A ground-state mean from energy bounds: a compass model in a field on the complete bipartite graph of 2 + 3 sites

Each site has a spin ½ with Pauli matrices X, Y, Z, and a string is a product of these. Enclose ⟨O⟩ in any ground state, for
  (a) H = −2X₁X₃ − 2Z₁Z₄ − 2Y₁Y₅ − Y₂Y₃ − X₂X₄ − Z₂Z₅ − Y₁ − 2Y₂ − Y₃ − Y₄ − Y₅
    O = X₁X₃ + X₂X₄
  (b) H = −2Z₁Z₃ − 2X₁X₄ − 2X₁X₅ − 2X₂X₃ − 2Y₂Y₄ − 2Z₂Z₅ − X₁ − X₂ − X₃ − X₄ − X₅
    O = Y₂Y₄

Bounds are rounded outwards (lower ones down, upper ones up). Percentages come from the rounded numbers as printed.

(a) For an upper bound, take these blocks side by side (unnormalized, with Z = 1 on ↑):
  −5i|↑↑↑⟩ + 3|↑↑↓⟩ + 7|↑↓↑⟩ + 5i|↑↓↓⟩ + 5|↓↑↑⟩ + 7i|↓↑↓⟩ + 3i|↓↓↑⟩ − 5|↓↓↓⟩ on sites 1, 3 and 4, with ⟨Y₁⟩ = 23/27, ⟨Y₃⟩ = ⟨Y₄⟩ = 25/27, ⟨X₄⟩ = 0, ⟨X₁X₃⟩ = ⟨Z₁Z₄⟩ = 10/27
  5|↑↑⟩ + 4i|↑↓⟩ + 4i|↓↑⟩ − 5|↓↓⟩ on sites 2 and 5, with ⟨X₂⟩ = 0, ⟨Y₂⟩ = ⟨Y₅⟩ = 40/41, ⟨Z₂Z₅⟩ = 9/41
A term's mean is the product of its parts' means in the blocks. This gives ⟨H⟩ = −2·(10/27) − 2·(10/27) − 2·(23/27)·(40/41) − (40/41)·(25/27) − 9/41 − 23/27 − 2·(40/41) − 25/27 − 25/27 − 40/41 = −3652/369 ≤ −9.8970.

If K = H + λO has ⟨K⟩ ≥ L in every state, then in a ground state λ⟨O⟩ is at least L minus the trial energy.

For λ = 1, K = −X₁X₃ − 2Z₁Z₄ − 2Y₁Y₅ − Y₂Y₃ − Z₂Z₅ − Y₁ − 2Y₂ − Y₃ − Y₄ − Y₅. On any set of mutually anticommuting strings P, Σ⟨P⟩² ≤ 1, because the operator Σ⟨P⟩P has the mean Σ⟨P⟩² and squares to that same number. These inequalities can be added with weights. The weighted sets
  1 × {X₁X₃, Y₃}
  1 × {X₁X₃, Z₁Z₄, Y₁}
  1 × {Z₁Z₄, Y₄}
  1 × {Y₂Y₃, Z₂Z₅}
  2 × {Z₂Z₅, Y₂}
  1 × {Z₂Z₅, Y₅}
  2 × {X₁X₃, Z₁Z₄, Y₁Y₅}
add up to 4⟨X₁X₃⟩² + 4⟨Z₁Z₄⟩² + 2⟨Y₁Y₅⟩² + ⟨Y₂Y₃⟩² + 4⟨Z₂Z₅⟩² + ⟨Y₁⟩² + 2⟨Y₂⟩² + ⟨Y₃⟩² + ⟨Y₄⟩² + ⟨Y₅⟩² ≤ 9. By Cauchy–Schwarz, with each squared coupling divided by its coefficient in that sum,
  ⟨K⟩² ≤ 9·(1/4 + 4/4 + 4/2 + 1 + 1/4 + 1 + 4/2 + 1 + 1 + 1) = 189/2,
so ⟨O⟩ ≥ (−√(189/2) + 9.897) ≥ 0.175.

For λ = −3/2, K = −(7/2)X₁X₃ − 2Z₁Z₄ − 2Y₁Y₅ − Y₂Y₃ − (5/2)X₂X₄ − Z₂Z₅ − Y₁ − 2Y₂ − Y₃ − Y₄ − Y₅. The weighted sets
  3 × {X₁X₃, Y₃}
  1 × {X₁X₃, Y₂Y₃}
  3 × {X₁X₃, Z₁Z₄, Y₁}
  3 × {Z₁Z₄, X₂X₄, Y₄}
  2 × {Y₂Y₃, X₂X₄, Z₂Z₅}
  5 × {X₂X₄, Z₂Z₅, Y₂}
  2 × {Z₂Z₅, Y₅}
  6 × {X₁X₃, Z₁Z₄, Y₁Y₅}
add up to 13⟨X₁X₃⟩² + 12⟨Z₁Z₄⟩² + 6⟨Y₁Y₅⟩² + 3⟨Y₂Y₃⟩² + 10⟨X₂X₄⟩² + 9⟨Z₂Z₅⟩² + 3⟨Y₁⟩² + 5⟨Y₂⟩² + 3⟨Y₃⟩² + 3⟨Y₄⟩² + 2⟨Y₅⟩² ≤ 25. By Cauchy–Schwarz,
  ⟨K⟩² ≤ 25·((49/4)/13 + 4/12 + 4/6 + 1/3 + (25/4)/10 + 1/9 + 1/3 + 4/5 + 1/3 + 1/3 + 1/2) = 124295/936,
so ⟨O⟩ ≤ (√(124295/936) − 9.897)/(3/2) ≤ 1.085.

Hence 0.175 ≤ ⟨O⟩ ≤ 1.085, which is 23% of [−2, 2]. Numerically (uncertified) ⟨O⟩ ≈ 0.571.

(b) For an upper bound, take these blocks side by side:
  4|↑↑⟩ + 3|↑↓⟩ + 3|↓↑⟩ + 4|↓↓⟩ on sites 1 and 3, with ⟨X₁⟩ = ⟨X₃⟩ = 24/25, ⟨Z₁Z₃⟩ = 7/25
  3|↑↑↑⟩ + 2|↑↑↓⟩ + 4|↑↓↑⟩ + 3|↑↓↓⟩ + 3|↓↑↑⟩ + 4|↓↑↓⟩ + 2|↓↓↑⟩ + 3|↓↓↓⟩ on sites 2, 4 and 5, with ⟨X₂⟩ = 17/19, ⟨X₄⟩ = ⟨X₅⟩ = 18/19, ⟨Y₂Y₄⟩ = ⟨Z₂Z₅⟩ = 6/19
This gives ⟨H⟩ = −2·(7/25) − 2·(24/25)·(18/19) − 2·(24/25)·(18/19) − 2·(17/19)·(24/25) − 2·(6/19) − 2·(6/19) − 24/25 − 17/19 − 24/25 − 18/19 − 18/19 = −5647/475 ≤ −11.8884.

For λ = 2, K = −2Z₁Z₃ − 2X₁X₄ − 2X₁X₅ − 2X₂X₃ − 2Z₂Z₅ − X₁ − X₂ − X₃ − X₄ − X₅. The weighted sets
  1 × {Z₁Z₃, X₁}
  1 × {Z₁Z₃, X₃}
  1 × {Z₁Z₃, X₂X₃}
  1 × {X₄}
  2 × {Z₁Z₃, X₁X₄}
  1 × {X₂X₃, Z₂Z₅}
  2 × {X₁X₅, Z₂Z₅}
  1 × {Z₂Z₅, X₂}
  1 × {Z₂Z₅, X₅}
add up to 5⟨Z₁Z₃⟩² + 2⟨X₁X₄⟩² + 2⟨X₁X₅⟩² + 2⟨X₂X₃⟩² + 5⟨Z₂Z₅⟩² + ⟨X₁⟩² + ⟨X₂⟩² + ⟨X₃⟩² + ⟨X₄⟩² + ⟨X₅⟩² ≤ 11. By Cauchy–Schwarz,
  ⟨K⟩² ≤ 11·(4/5 + 4/2 + 4/2 + 4/2 + 4/5 + 1 + 1 + 1 + 1 + 1) = 693/5,
so ⟨O⟩ ≥ (−√(693/5) + 11.8884)/2 ≥ 0.057.

For λ = −3, K = −2Z₁Z₃ − 2X₁X₄ − 2X₁X₅ − 2X₂X₃ − 5Y₂Y₄ − 2Z₂Z₅ − X₁ − X₂ − X₃ − X₄ − X₅. The weighted sets
  3 × {Z₁Z₃, X₁}
  3 × {Z₁Z₃, X₃}
  7 × {X₁X₄, Y₂Y₄}
  3 × {Y₂Y₄, X₄}
  6 × {Z₁Z₃, X₁X₅}
  8 × {X₂X₃, Y₂Y₄, Z₂Z₅}
  4 × {Y₂Y₄, Z₂Z₅, X₂}
  3 × {Z₂Z₅, X₅}
add up to 12⟨Z₁Z₃⟩² + 7⟨X₁X₄⟩² + 6⟨X₁X₅⟩² + 8⟨X₂X₃⟩² + 22⟨Y₂Y₄⟩² + 15⟨Z₂Z₅⟩² + 3⟨X₁⟩² + 4⟨X₂⟩² + 3⟨X₃⟩² + 3⟨X₄⟩² + 3⟨X₅⟩² ≤ 37. By Cauchy–Schwarz,
  ⟨K⟩² ≤ 37·(4/12 + 4/7 + 4/6 + 4/8 + 25/22 + 4/15 + 1/3 + 1/4 + 1/3 + 1/3 + 1/3) = 288193/1540,
so ⟨O⟩ ≤ (√(288193/1540) − 11.8884)/3 ≤ 0.598.

Hence 0.057 ≤ ⟨O⟩ ≤ 0.598, which is 27% of [−1, 1]. Numerically ⟨O⟩ ≈ 0.313.